Weighted clusters for the spin-1 bilinear-biquadratic model on the diamond lattice, b = 1.5

Spins 1 sit on the infinite diamond lattice. Its 3D cell has two sites (A1, A2), and A2(1,0,0) is A2 shifted by (1,0,0) cells. Each cell's four bonds are equivalent, with J = 1: A1–A2, A1–A2(1,0,0), A1–A2(0,1,0), A1–A2(0,0,−1).
H = Σ J [Sᵢ·Sⱼ + b (Sᵢ·Sⱼ)²] counts each bond once, with b = 1.5 and ħ = 1. Bound the ground-state energy per site, e.

Bounds are rounded outwards (lower ones down, upper ones up), and a tiny safety margin can shift even round values. Unless stated otherwise, gaps and percentages come from the printed numbers.

Let c be the mean of ⟨S·S⟩ over the bonds and q that of ⟨(S·S)²⟩ over the bonds. Then e = 2c + 3q. One bond has S·S = −2, −1, 1 at total spin 0, 1, 2, with levels 4, 0.5, 2.5. Term by term, e ≥ 2 × 0.5 = 1.0000.

Any state bounds e from above. These repeat a unit along the given cell vectors, perhaps with commuting or disjoint gates on top, so that interval arithmetic can evaluate them on the infinite lattice.
optimized unit | repeated by | e ≤
two unentangled spins | (1,0,0) (0,1,0) (0,0,1) | 3 + 10⁻⁶
one 10-site cluster | (1,0,0) (1,−1,1) (0,2,3) | 2.7102
one 10-site cluster joined by two 3-site and two 2-site gates | (1,0,0) (1,−1,1) (0,2,3) | 2.6446

For Anderson's cluster bound, spread one cell's total couplings, 4 for c and 6 for q, over the matching terms in a cluster, to make an operator W. Averaged over its symmetry copies, ⟨W⟩ = 2e in the ground state, so e ≥ λ/2 for its lowest eigenvalue λ. The weights can be tuned, and other terms added with weights that cancel over equivalent places, since neither changes that average. These are five of 12 clusters tried with tuned weights, each the best trade-off of bound and simplicity in its size range, except IV, picked as a weaker contrast:
I, A1 with its four neighbours: A1, A2, A2(1,0,0), A2(0,1,0), A2(0,0,−1)
II, a hexagon: A1, A2, A1(−1,0,0), A2(−1,1,0), A1(−1,1,0), A2(0,1,0)
III, a bond with its six neighbours: A1, A2, A1(−1,0,0), A1(0,−1,0), A1(0,0,1), A2(1,0,0), A2(0,1,0), A2(0,0,−1)
IV, A1 with its four neighbours and three further sites: A1, A2, A2(1,0,0), A2(0,1,0), A2(0,0,−1), A1(1,0,0), A1(0,1,0), A1(0,0,−1)
V, A1 with three of its four neighbours and six further sites: A1, A2(1,0,0), A2(0,1,0), A2(0,0,−1), A1(1,0,0), A1(0,1,0), A1(0,0,−1), A2(1,1,0), A2(1,0,−1), A2(0,1,−1)

The table has certified lower bounds on e, with the number of free weights in brackets. The gap is from a row's best bound to the best trial state's energy, relative to 1.3554, that state's depth below the infinite-temperature energy 4.
cluster | sites | bonds | equal weights | tuned weights | added pair terms | added four-site terms | gap | seconds
I | 5 | 4 | 1.9999 | none free | none free | none free | 48% | <0.1
II | 6 | 6 | 1.4983 | none free | none free | none free | 85% | 0.1
III | 8 | 7 | 1.9814 | 2.1068 (2) | 2.1351 (4) | 2.1381 (6) | 37% | 0.9
IV | 8 | 7 | 1.7365 | 2.0486 (4) | 2.0899 (10) | 2.0904 (15) | 41% | 2
V | 10 | 12 | 1.9360 | none free | 1.9421 (2) | not run | 52% | 6
On III, tuned weights close 19% of the gap from 1.9814, added pair terms 4.3% and added four-site terms 0.45%. The 5 sites of I beat the 6 of II by 0.5016.

Number the sites of III from 1 to 8. Each row's terms share its weight evenly.
for | terms | equal weight | mean in a ground state of that W | tuned weight
c | 1–2 | 4/7 | −0.144 | 1.16
c | 1–6, 1–7, 1–8, 2–3, 2–4, 2–5 | 24/7 | −0.660 | 2.84
q | 1–2 | 6/7 | 1.150 | 1.81
q | 1–6, 1–7, 1–8, 2–3, 2–4, 2–5 | 36/7 | 1.035 | 4.19
Equal weights let c be −0.660 on 1–6 but −0.144 on the equivalent 1–2. Tuning gives these two terms the weights 0.47 and 1.2, and both means become −0.511 in a mixture of the tuned W's lowest states. For total Sᶻ = 0, 1, 2, 3, 4, W's lowest levels are 4.2119, 4.2119, 4.2196, 4.2827, 4.4172, and no other sector goes below the least of them. With these rounded weights, interval Cholesky factorization proves W ≥ 4.2119, so e ≥ 2.1059. The table's 2.1068 comes from a separate certificate, with the weights tuned to seven decimals.

That optimum still tells apart operators that the lattice makes equivalent. Added terms equalize the sets (a) and (b) in turn.
set | added terms | mean just before its turn | weight
(a) | S·S on 1–3, 1–4, 1–5, 2–6, 2–7, 2–8 | 0.009 | 0.23
(a) | S·S on 3–4, 3–5, 4–5, 6–7, 6–8, 7–8 | −0.331 | −0.23
(b) | (S·S)² on 1–3, 1–4, 1–5, 2–6, 2–7, 2–8 | 1.430 | 0.05
(b) | (S·S)² on 3–4, 3–5, 4–5, 6–7, 6–8, 7–8 | 1.350 | −0.05
The four earlier weights are now 1.03, 2.97, 1.3, 4.7. With this rounding, W ≥ 4.2681, so e ≥ 2.1340, a gain of 0.0281. With unrounded weights, the two steps bring 96% and 4% of the gain. The table's 2.1351 comes from a separate certificate, with the weights tuned to seven decimals.

The best lower bound is the table's entry for III with added four-site terms, whose certificate isn't printed. So 2.1381 ≤ e ≤ 2.6446, which is 0.3554 to 0.8619 below the unentangled state's 3. Diagonalizing 12 sites with periods (2,−1,0) (1,0,2) (1,−2,0) gives an uncertified 2.5210.
uncertified mean | optimum of cluster III | best trial state | difference × coefficient in e
c | −0.5214 | −0.3105 | 0.4218
q | 1.0603 | 1.0885 | 0.0846
The last column adds up to 0.5064, which differs from cluster III's gap of 0.5065 owing to rounding.

Retuning cluster III, without added terms, at other values of b gives these bounds, beside its uncertified means:
b | e ≥ | c | q
0 | −2.5001 | −1.25 | 2.29
0.5 | −0.3062 | −1.19 | 2.07
1 | 1.0260 | −0.62 | 1.13
2 | 3.1375 | −0.47 | 1.02
2.5 | 4.1545 | −0.46 | 1.01
3.5 | 6.1730 | −0.44 | 1.01
Used as a trial state at another b, the original ground state has energy e + (2q)(b − 1.5), which can't be below that row's bound. Since e ≤ 2.6446, b = 0.5 gives q ≤ (−0.3062 − 2.6446)/(−2) ≤ 1.476.